Bounds on ground-state correlations in the spinless t–V model on a two-dimensional net with triangles, hexagons and three sites per cell at n = 1/2

Spinless fermions move on an infinite two-dimensional lattice with sites A, B and C in each cell. Each cell's bonds, with the far end's cell offset in brackets, are of four types:
  α: A–B, A–B(0,1)
  β: A–C
  γ: B–C, C–B(0,1)
  δ: C–C(1,1)
Coordination numbers are 3 for A, 4 for B, and 5 for C.

  H = Σ_bonds [−t T_ij + V q_i q_j],

with T_ij = c†_i c_j + h.c. and q_i = n_i − ½. Here t = 1 and V = 2. There are n = 1/2 fermions per site, or 3/2 per cell, and e is the ground-state energy per site. What can be proved about ⟨q(A00) q(B00)⟩ and ⟨q(B00)⟩ and about other local means, in any ground state averaged over the translations and point symmetries of H? Sites are named by position, so B10 is site B of cell (1,0).

Bounds and proved ranges are rounded outwards (lower ends down, upper ends up). Percentages and ratios come from the printed numbers.

The state's expectation values (moments) have the given density, and obey four more kinds of constraint. Minimizing and maximizing a mean over all symmetric moments that do so is a semidefinite program, whose dual certifies the range.

Positivity: ⟨O†O⟩ ≥ 0 for every O on one bond, and for all linear combinations of the following. Operators are taken from windows: those of radius 0 to 3, counted in bonds, around the site A00 hold 1, 4, 10 and 24 sites. The largest supplies c_i. That of radius 2 supplies n_i; c†_i c_j; c_i c_j; q_i c_j. Here a pair i, j is a bond. Adjoints are included. Positivity is also imposed for all O on the sites A00 B00 C00 B01 A11 C11. These involve 574 moments and give e ≥ −1.167.

Energy: a ground state lies below every trial state. Uncorrelated sites, filled at random, have energy 0. A Hartree–Fock state in a doubled cell (densities that differ by up to 0.62 on equivalent sites) gives e ≤ −1.037. Separate strips holding 11/12 of the bonds, in matrix-product states of bond dimension 50, give e ≤ −1.008. So the moments' energy is held below −1.037.

Stationarity: ⟨[H, O]⟩ = 0 for every number-conserving O. A search among O of low degree gave 17 independent equations with no new moments, raising the bound to −1.164. Of four simple examples, the three most violated without stationarity follow.
O = q_k c†_i c_j − h.c., with i = C01, j = B01, k = A01, gives after merging equivalent terms
  −2⟨q(A01) q(B01)⟩ + 2⟨q(A01) q(C01)⟩ + ⟨q(B01) T(A01,C01)⟩ − ⟨q(C01) T(A01,B01)⟩ − ⟨q(A01) T(B01,B02)⟩ − 2⟨q(A01) T(B01,C12)⟩ + ⟨q(A01) T(A00,C01)⟩ + ⟨q(A01) T(C00,C01)⟩ + 2⟨q(A01) q(B01) T(C01,B02)⟩ − ⟨T(A01,B01) T(C01,B02)⟩ + 4⟨q(A01) q(C12) T(B01,C01)⟩ − 2⟨q(A00) q(A01) T(B01,C01)⟩ − 2⟨q(C00) q(A01) T(B01,C01)⟩ = 0.
Without stationarity, the moments found at the lowest and highest ⟨q(A00) q(B00)⟩ make it 0.40 and −0.08.
O = c†_i c_j − h.c., with i = C00, j = A00, gives after merging equivalent terms
  −2⟨q(A00)⟩ + 2⟨q(C00)⟩ − 2⟨T(A00,B00)⟩ + 2⟨T(B00,C00)⟩ − 2⟨T(A00,C11)⟩ + 4⟨q(C11) T(A00,C00)⟩ = 0.
Without stationarity, the moments found at the lowest and highest ⟨q(A00) q(B00)⟩ make it −0.05 and 0.38.
O = c†_i c_j − h.c., with i = C01, j = B01, gives after merging equivalent terms
  −2⟨q(B01)⟩ + 2⟨q(C01)⟩ − ⟨T(A01,B01)⟩ + ⟨T(A01,C01)⟩ − ⟨T(B01,B02)⟩ − 2⟨T(B01,C12)⟩ + ⟨T(A00,C01)⟩ + ⟨T(C00,C01)⟩ + 2⟨q(B01) T(C01,B02)⟩ + 4⟨q(C12) T(B01,C01)⟩ − 2⟨q(A00) T(B01,C01)⟩ − 2⟨q(C00) T(B01,C01)⟩ = 0.
Without stationarity, the moments found at the lowest and highest ⟨q(A00) q(B00)⟩ make it −0.12 and 0.23.

Stability: the state is a ground state of H − μN for some chemical potential μ, so ⟨O†[H − μN, O]⟩ ≥ 0. This is imposed for linear combinations of one-site operators from the window of radius 2. Since μ is unknown, they have to conserve N. For Hermitian O it is the sum rule ⟨[O, [H, O]]⟩ ≥ 0:
  O = q(A00) gives 2⟨T(A00,B00)⟩ + ⟨T(A00,C00)⟩ ≥ 0.

The table has the proved ranges as constraints are added, and then as some are weakened again.
constraints | ⟨q(A00) q(B00)⟩ | ⟨q(B00)⟩ | seconds
single bonds and energy | −0.250 to 0.250 | −0.496 to 0.496 | <0.1
positivity and energy | −0.226 to 0.000 | −0.381 to 0.372 | 2
+ stationarity | −0.205 to −0.007 | −0.326 to 0.305 | 2
+ stability | −0.205 to −0.007 | −0.326 to 0.305 | 2
no energy ceiling | −0.249 to 0.250 | −0.455 to 0.468 | 2
no energy ceiling and no stability | −0.249 to 0.250 | −0.475 to 0.468 | 2
For ⟨q(A00) q(B00)⟩, stationarity narrows the range by 12%. With no ceiling it is 2.5 times as wide. For ⟨q(B00)⟩, stationarity narrows the range by 16%. With no ceiling it is 1.5 times as wide.

With all constraints, the proved ranges are these, beside uncertified values.
mean | bonds apart | proved range | best trial state
⟨q(B00)⟩ | 0 | −0.326 to 0.305 | −0.055
⟨q(A00)⟩ | 0 | −0.317 to 0.310 | 0.028
⟨q(C00)⟩ | 0 | −0.129 to 0.160 | 0.026
⟨T(A00,B00)⟩ | 1 | 0.167 to 0.621 | 0.453
⟨T(A00,C00)⟩ | 1 | −0.116 to 0.657 | 0.159
⟨T(C00,C11)⟩ | 1 | −0.024 to 0.641 | 0.411
⟨T(B00,C00)⟩ | 1 | 0.048 to 0.484 | 0.256
⟨T(C00,C01)⟩ | 2 | −0.466 to 0.411 | 0.015
⟨q(A00) q(B00)⟩ | 1 | −0.205 to −0.007 | −0.146
⟨q(C00) q(C11)⟩ | 1 | −0.228 to 0.030 | −0.136
⟨q(B00) q(C00)⟩ | 1 | −0.186 to 0.053 | −0.110
⟨q(A00) q(C00)⟩ | 1 | −0.123 to 0.168 | 0.084
⟨q(C00) q(C22)⟩ | 2 | −0.236 to 0.250 | 0.094
⟨q(A00) q(A01)⟩ | 2 | −0.171 to 0.220 | 0.096
⟨q(B00) q(C11)⟩ | 2 | −0.122 to 0.191 | 0.090
⟨q(A00) q(C01)⟩ | 2 | −0.129 to 0.200 | 0.095

The energy itself is known to 12% of the 1.037 gained over the uncorrelated sites: −1.164 ≤ e ≤ −1.037.